Quantum Max Cut on a graph with 8 vertices and 17 edges

On 8 qubits, hᵢⱼ = (1 − SWAPᵢⱼ)/2 projects on a singlet. Bound the top eigenvalue λ of Σ hᵢⱼ over the 17 edges 1–2, 1–7, 2–3, 2–4, 2–5, 2–6, 2–8, 3–4, 3–7, 3–8, 4–5, 4–7, 5–6, 5–7, 6–7, 6–8, 7–8.

Bounds are rounded outwards (lower ones down, upper ones up). Percentages come from the printed bounds, and the share of λ that the matching achieves is rounded down.

Any state's score bounds λ from below. A maximum cut, {1,3,4,5,6,8} | {2,7}, misses 3–4, 3–8, 4–5, 5–6, 6–8, and scores 12/2 as a product state. Singlets on the matching 1–7, 2–8, 3–4, 5–6 leave 1/4 on the other edges, and score 4 + 13/4 = 7.25.

From above, a star of d edges has Σh ≤ (d+1)/2, so the positive parts of 2⟨h⟩ − 1 form a fractional matching. Its dual, yᵢ + yⱼ ≥ 1 with y = 1/2 on every vertex, gives λ ≤ (17 + 4)/2 = 10.5.

Squares of Hermitian operators are nonnegative, and expand by h² = h and {hᵢⱼ, hᵢₖ} = (hᵢⱼ + hᵢₖ − hⱼₖ)/2. Images are under the 20 symmetries generated by (4 8)(5 6), (3 4 5 6 8) and (2 7).
  (3 − 2(h₁₂ + h₁₇))² = 9 − 6(h₁₂ + h₁₇) − 2h₂₇, weight 5
  (3 − (h₁₂ + h₂₃ + h₂₄ + h₂₅ + h₂₆ + h₂₈))² ≤ 9 − 2.5(h₁₂ + h₂₃ + h₂₄ + h₂₅ + h₂₆ + h₂₈) − 0.5(h₃₄ + h₃₈ + h₄₅ + h₅₆ + h₆₈) (non-edges dropped), weight 4, 2 images
  (2 − (h₂₃ + h₃₄ + h₃₇ + h₃₈))² = 4 − 1.5(h₂₃ + h₃₄ + h₃₇ + h₃₈) − 0.5(h₂₄ + h₂₇ + h₂₈ + h₄₇ + h₄₈ + h₇₈), weight 12, 5 images
The weighted sum is ≥ 0, with constant 5×9 + 2×4×9 + 5×12×4 = 357. Dropping non-edges, each coefficient of −h should reach 40:
  1–2, 1–7: 5×6 + 4×2.5 = 40
  10 edges like 2–3: 4×2.5 + 12×1.5 + 2×12×0.5 = 40
  3–4, 3–8, 4–5, 5–6, 6–8: 2×4×0.5 + 2×12×1.5 = 40
So λ ≤ 357/40 = 8.925.

Diagonalization certifies 8.11803 ≤ λ ≤ 8.11804. Measured from the lower end, the stars are 29% off and these squares 9.9%. At level k of a hierarchy, a semidefinite program finds the best sum of squares of degree-k polynomials in Paulis or swaps:
  Pauli level 1 (6 moments): λ ≤ 10.8568, 34% off
  swap level 1 (27 moments): λ ≤ 8.1874, 0.85% off
  Pauli level 2 (27 moments): λ ≤ 8.1804, 0.77% off
  swap level 1 plus products of two edges (59 moments, 0.2 s): λ ≤ 8.11804, <0.001% off

Uncertified ⟨h⟩ at swap level 1 (in brackets, one of several top eigenstates, symmetrized), for one edge of each symmetry class: 0.70 (0.75) on 1–2, 0.38 (0.35) on 2–3, 0.59 (0.62) on 3–4. The relaxation puts 7.564 on the 21 pairs within {2…8}, where a total spin ≥ 1/2 allows (7 − 1)(7 + 3)/8 = 7.5. That constraint alone gives 8.1784, closing 13% of the gap.

Total spin 4 scores 0. For each lower total spin S, the top eigenvalue, and its bound from swap level 1 with ⟨hS²⟩ = S(S+1)⟨h⟩ imposed:
  S = 3, irrep [7,1], dimension 8 − 1 = 7: 4; bound 4.001
  S = 2, irrep [6,2], dimension 28 − 8 = 20: 7; bound 7.001
  S = 1, irrep [5,3], dimension 56 − 28 = 28: x/2 ≈ 7.809, where x² − 29x + 209 = 0; bound 7.813
  S = 0, irrep [4,4], dimension 70 − 56 = 14: x/2 ≈ 8.118, where x² − 28x + 191 = 0; bound 8.164
Only S = 0 has a bound reaching λ.

By the printed squares alone, the matching achieves 7.25/8.925 ≥ 81.2% of λ.